Casimir inequalities for a spin-(3/2, ½, 1) Heisenberg strip with three sites, one square and three pentagons per cell

Each cell n ∈ ℤ has spins aₙ, bₙ and cₙ of lengths 3/2, ½ and 1 (ħ = 1), and

H = Σₙ [aₙ·bₙ + bₙ·aₙ₊₁ + aₙ·cₙ + cₙ·aₙ₊₂ + cₙ·cₙ₊₁].

Bound the ground-state energy per cell, e, in exact rationals by adding angular momenta.

Bounds and percentage ranges are rounded outwards (lower ends down, upper ends up), but a fraction's decimal after ≈ is rounded to the nearest. The gap and percentages come from the printed bounds.

Averaged over n, let x = ⟨aₙ·bₙ + bₙ·aₙ₊₁⟩/2, y = ⟨aₙ·cₙ + cₙ·aₙ₊₂⟩/2 and z = ⟨cₙ·cₙ₊₁⟩, so that e = 2x + 2y + z. A block here is two groups of spins, with one coupling inside each and one between them. The pairs in a group of total length A add up to [A(A + 1) − Σs(s + 1)]/2, and groups of lengths A ≥ B have a scalar product in [−B(A + 1), AB]. A block's lowest level, averaged over its images under the lattice's symmetries, is a linear inequality on the means, and a linear program combines these.

Single bonds give x ≥ −5/4, y ≥ −5/2 and z ≥ −2, so e ≥ −5/2 − 5 − 2 = −19/2 = −9.5.

Blocks of three spins:
- b₁·(a₁ + a₂) ≥ −½×(3 + 1), so x ≥ −1 (the last optimum had −5/4).
- c₁·(a₁ + a₃) ≥ −1×(3 + 1), so y ≥ −2 (was −5/2).
- c₂·(c₁ + a₂) ≥ −1×(5/2 + 1), so y + z ≥ −7/2 (was −9/2).
Then e = 2x + y + (y + z) ≥ −2 − 2 − 7/2 = −15/2 = −7.5. An optimal point is x = −1, y = −2, z = −3/2.

Blocks of four spins:
- c₁·(a₁ + c₂ + a₃) ≥ −1×(4 + 1), so 2y + z ≥ −5 (was −11/2).
Then e = 2x + (2y + z) ≥ −2 − 5 = −7. An optimal point is x = −1, y = −11/6, z = −4/3. Such blocks of five or six gain nothing in x, y and z alone.

Bring in the uncoupled p = ⟨bₙ·cₙ + cₙ·bₙ₊₁⟩/2, q = ⟨bₙ·bₙ₊₁⟩ and r = ⟨bₙ·cₙ₊₁ + cₙ·bₙ₊₂⟩/2, which must cancel in the end:
- With b₂ + a₃ + b₃ of length ½, 3/2 or 5/2, (c₁ + c₃)·(b₂ + a₃ + b₃) + 2 (b₂·a₃ + b₂·b₃ + a₃·b₃) is at least −3/2 − 9/2 = −6, −9/2 − 3/2 = −6 or −7 + 7/2 = −7/2, so 2x + y + p + q + r ≥ −3.
- With c₁ + c₂ of length 0, 1 or 2, −2 b₁·(c₁ + c₂) + c₁·c₂ is at least 0 − 2 = −2, −1 − 1 = −2 or −2 + 1 = −1, so z − 2p − 2r ≥ −2.
- b₁·b₂ ≤ ½×½, so q ≤ 1/4.
Then e = (2x + y + p + q + r) + (1/2)(2y + z) + (1/2)(z − 2p − 2r) − q ≥ −3 − 5/2 − 1 − 1/4 = −27/4 = −6.75. An optimal point is x = −7/8, y = −2, z = −1, p = 1/4, q = 1/4, r = 1/4.

Bring in the uncoupled t = ⟨cₙ·cₙ₊₂⟩, which must cancel in the end:
- With c₁ + b₂ + b₃ + c₃ of length 0, 1, 2 or 3, 2 a₃·(c₁ + b₂ + b₃ + c₃) + c₁·b₂ + c₁·b₃ + c₁·c₃ + b₂·b₃ + b₂·c₃ + b₃·c₃ is at least 0 − 11/4 = −11/4, −5 − 7/4 = −27/4, −9 + 1/4 = −35/4 or −12 + 13/4 = −35/4, so 4x + 4y + 2p + q + 2r + t ≥ −35/4.
- With c₁ + b₃ + c₃ and b₂ + a₃ of lengths (½, 1), (½, 2), (3/2, 1), (3/2, 2), (5/2, 1) or (5/2, 2), 20 (b₂ + a₃)·(c₁ + b₃ + c₃) + 8 (c₁·b₃ + c₁·c₃ + b₃·c₃) + 35 b₂·a₃ is at least −319/4, −79/4, −391/4, −271/4, −391/4 or −391/4, so 55x + 40y + 28p + 20q + 28r + 8t ≥ −391/4.
- c₂·(c₁ + a₂ + c₃ + a₄) ≥ −1×(5 + 1), so y + z ≥ −3.
- c₁·c₃ ≤ 1×1, so t ≤ 1.
Then e = (3/61)(4x + 4y + 2p + q + 2r + t) + (2/61)(55x + 40y + 28p + 20q + 28r + 8t) + (30/61)(y + z) + (31/61)(z − 2p − 2r) − (43/61)q − (19/61)t ≥ −105/244 − 391/122 − 90/61 − 62/61 − 43/244 − 19/61 = −807/122 ≈ −6.6148. An optimal point is x = −225/244, y = −108/61, z = −75/61, p = 47/244, q = 1/4, r = 47/244, t = 1.

All two-group blocks of up to six among nine consecutive spins (ordered a₁, b₁, c₁, a₂, …), with 16 unknowns, give e ≥ −6.2176 from 15 inequalities, a separate certificate that is not printed. The uncoupled p, q, r and t were picked with hindsight, by trying subsets of the means in this program's certificate.

From above, take products of blocks in which two groups at full length are coupled to their least total spin. The projection theorem gives the moments, and a bond between blocks has their product. Periods of 1, 2 and 3 cells were searched.
- Single spins, repeated every two cells: point a₁, b₂, c₂ up and b₁, c₁, a₂ down. Then x = (−2×3/4 + 2×3/4)/4 = 0, y = −3/2 and z = −1, so e ≤ −4.
- Pairs, repeated every two cells: couple a₁ with b₁ to total spin 1, pointing up, so that ⟨a₁·b₁⟩ = −5/4, ⟨aᶻ₁⟩ = 5/4 and ⟨bᶻ₁⟩ = −1/4; likewise a₂ with b₂, pointing down; point c₂ up and c₁ down. Then x = (−2×5/4 + 2×5/16)/4 = −15/32, y = −5/4 and z = −1, so e ≤ −71/16 = −4.4375.
- Up to five spins: nothing lower was found.

Numerically, weighted clusters of 8 spins certify e ≥ −5.966 (0.1 s for the best cluster tried), and a matrix-product state of bond dimension 32 certifies e ≤ −5.580 (2 s). The gap between the rational bounds −6.2176 (from all two-group blocks) and −71/16 is 1.78, about 32% of |e| ≈ 5.580. By the numerical bounds, the rational lower bound's own error is 14 to 36% of that gap.

The matrix-product state has x = −0.711, y = −1.661, z = −0.837, p = 0.162, q = 0.212, r = 0.161 and t = 0.845 (uncertified). Its excess over −807/122, which includes its own error, is the sum of each inequality's slack times its multiplier:

inequality | slack | multiplier | product
4x + 4y + 2p + q + 2r + t ≥ −35/4 | 0.965 | 3/61 | 0.047
55x + 40y + 28p + 20q + 28r + 8t ≥ −391/4 | 12.249 | 2/61 | 0.402
y + z ≥ −3 | 0.502 | 30/61 | 0.247
z − 2p − 2r ≥ −2 | 0.517 | 31/61 | 0.263
q ≤ 1/4 | 0.038 | 43/61 | 0.027
t ≤ 1 | 0.155 | 19/61 | 0.048

These products, from the rounded means, add up to 1.034.

With coupling J on the z bonds, e = 2x + 2y + Jz. Keep to coupled pairs. Other blocks then matter too:
- c₂·(c₁ + c₃) ≥ −1×(2 + 1), so z ≥ −3/2.

J | optimal x, y, z | e ≥
0 to 2 | −1, −2, −1 | −6 − J
2 to 4 | −1, −3/2, −3/2 | −5 − (3/2)J